Barta's bound for the XXZ model on a ring of 12

For 12 spins 1/2, H = Σ (SᵢˣSⱼˣ + SᵢʸSⱼʸ + 0.5 SᵢᶻSⱼᶻ) over 12 bonds: 1–2, 1–12, 2–3, 3–4, 4–5, 5–6, 6–7, 7–8, 8–9, 9–10, 10–11, 11–12. Bound the lowest energy E with total Sᶻ = 0, and the step from E to the lowest energy with Sᶻ = 1.

Bounds are rounded outwards (lower ones down, upper ones up) unless marked “about”, and the stars' minima are rounded down. Errors and the step's range come from the printed bounds.

Rotating the sublattice {1,3,5,7,9,11} by π about z (Marshall) makes every exchange element −1/2, so E ≥ min Hψ/ψ for any ψ > 0 on the 924 configurations with 6 spins down. If a counts antiparallel bonds, ψ = 1 has Hψ/ψ = 1.5 − 0.75a. As a is at most 12 and averages 12×2×6×6/(12×11) = 72/11, −7.5 ≤ E ≤ −3.409.

Take ψ = tᵃ with t = 1.3. Exchanging an antiparallel bond's spins adds −½t^(the change in a) to the diagonal energy. The worst configuration at each a:
a | configurations | down spins of the worst | Hψ/ψ
12 | 2 | {1,3,5,7,9,11} | −1.5 − ½(12t⁻²) ≥ −5.051
10 | 60 | {1,2,4,6,8,10} | −1 − ½(t² + 2 + 7t⁻²) ≥ −4.917
8 | 300 | {1,2,5,6,8,10} | −0.5 − ½(3t² + 2 + 3t⁻²) ≥ −4.923
6 | 400 | {1,2,5,6,9,10} | −½(6t²) ≥ −5.070
4 | 150 | {1,2,3,4,7,8} | 0.5 − ½(4t²) ≥ −2.880
2 | 12 | {1…6} | 1 − ½(2t²) ≥ −0.690
So E ≥ −5.070. Raising t worsens the row a = 6, and lowering it a = 12. Numerically, those values of a hold 6.9% and 7.3% of the true state's weight.

For comparison, a star of d bonds with Sᶻ = m has its lowest level at −Δ/4 − ½√((d+1)²/4 + (Δ² − 1)m²) if |m| ≤ (d − 1)/2, where Δ = 0.5 is the zz coupling. Its polarized states, at Δd/4, lie higher. H is the sum of the stars of 2 bonds around {1,3,5,7,9,11}, with the minima −0.125 − ½√(1.5² − 0.75×0.5²), so E ≥ −6×0.844 = −5.064.

The eigenvector certifies −4.55728 ≤ E ≤ −4.55727. Barta's and Rayleigh's bounds, each optimized, with parameters counted after symmetry and errors relative to that upper end:
  tᵃ (1 parameter): −5.059 (11%) and −4.410 (3.2%)
  + pairs at distance 2 (2 parameters): −5.059 (11%) and −4.507 (1.1%)
  + all pairs (5 parameters): −4.590 (0.72%) and −4.55700 (0.0059%)
Rayleigh's best t is about 1.527, and at its unrounded value Barta's bound is about −7.0.

With 5 spins down, such functions give [−4.356, −4.33051]. So by them alone the step lies between −4.356 + 4.557 = 0.201 and −4.33051 + 4.59 = 0.25949. That sector's eigenvector certifies [−4.33069, −4.33068], and the two eigenvectors narrow the difference to [0.22658, 0.2266].